Stability against breakup of charges (−1, −1, −1, +3, −1) of masses (3, 3, 3, 2, 1) in a plane

Five point charges move in a continuous plane, with H = Σ pᵢ²/2mᵢ + Σᵢ<ⱼ qᵢqⱼ/rᵢⱼ and ħ = 1. Particles 1 to 5 have charges −1, −1, −1, +3, −1 and masses 3, 3, 3, 2, 1. E is the bottom of the spectrum, at zero total momentum. No exclusion principle is imposed, as if identical particles were bosons or all had different internal states. Labels such as 14 name groups of particles. Is there a bound state, and by how much?

All bounds are rounded outwards (lower ones down, upper ones up). Percentages come from the printed numbers and, except the first trial function's, are rounded down.

By the HVZ theorem the continuum starts at the lowest breakup into two fragments. A trial energy proves binding only against lower bounds on those. A fragment with no attraction counts as 0, and a pair with attraction −g/r and ν = 1/mᵢ + 1/mⱼ has −2g²/ν. Triples are bounded below by a verified local energy (Barta) or by their pairs, and quadruples by a splitting into triples. Upper bounds come from Gaussians or from their own breakups. Rounded outwards:
14, 24, 34: g = 3, ν = 5/6, energy −21.6
45: g = 3, ν = 1.5, energy −12
124, 134, 234: [−37.063, −36.967], at least 71% below its pair 14
145, 245, 345: [−28.804, −28.683], at least 32% below its pair 14
1234: [−47.532, −45.545]
1245, 1345, 2345: [−40.677, −39.601]

The breakups, up to symmetry, are:
fragments | their charges | energy
1234 + 5 | 0, −1 | [−47.532, −45.545]
1245 + 3 | 0, −1 | [−40.677, −39.601]
124 + 35 | +1, −2 | [−37.063, −36.967]
145 + 23 | +1, −2 | [−28.804, −28.683]
125 + 34 | −3, +2 | −21.6
123 + 45 | −3, +2 | −12
1235 + 4 | −4, +3 | 0
The lowest is 1234 + 5.

A first trial function is exp(−Σ aᵢⱼrᵢⱼ²), with a₁₄ = a₂₄ = a₃₄ = 12, a₄₅ = 0.042 and the rest zero. Its kinetic energy is Σaν ≈ (3 × 12 × 5/6 + 0.042 × 1.5) ≈ 30.1. Each ⟨1/r⟩ is √(2π/Ω), where Ω is the pair's resistance in a network of conductances aᵢⱼ: Ω₁₂ = Ω₁₃ = Ω₂₃ = 0.1667, Ω₁₄ = Ω₂₄ = Ω₃₄ = 0.08333, Ω₁₅ = Ω₂₅ = Ω₃₅ = 23.89, Ω₄₅ = 23.81. The potential energy is 3 × 6.139 − 9 × 8.683 + 3 × 0.5128 − 3 × 0.5137 ≈ −59.7. The total, about −29.6, is 38% short of −47.532.

Sums of such Gaussians, symmetrized and with every aᵢⱼ locally optimized as a random search adds terms, under a growing cap on their widths, give in ball arithmetic the upper bounds U. Margins are relative, and rounded down.
Gaussians | U | margin below −47.532 | below −45.545 (no proof) | seconds
1 | −39.0 | −18.0% | −14.4% | 0.08
4 | −44.9 | −5.54% | −1.42% | 0.4
12 | −45.4 | −4.49% | −0.319% | 1.3
35 | −45.539 | −4.20% | −0.0132% | 2.9
100 | −45.556 | −4.16% | 0.0241% | 8.8
300 | −45.560 | −4.15% | 0.0329% | 48

The best U is 0.015 below the fragments' own upper bound, but two upper bounds prove nothing. Binding stays unproved until 1234 + 5 can be shown to lie above −45.560. A separate splitting of H into triples gives E ≥ −49.18, so the binding energy is at most 3.64.

In the last trial state (⟨1/r⟩ is rounded so as to raise the energy, and ⟨r⟩ is uncertified):
pairs | qᵢqⱼ | ⟨1/r⟩ | ⟨r⟩ | ⟨r⟩ of the pair alone
12, 13, 23 | +1 | 7.3764 | 0.225 | –
14, 24, 34 | −3 | 12.556 | 0.165 | 0.139
15, 25, 35 | +1 | 0.73677 | 3.65 | –
45 | −3 | 0.81766 | 3.64 | 0.250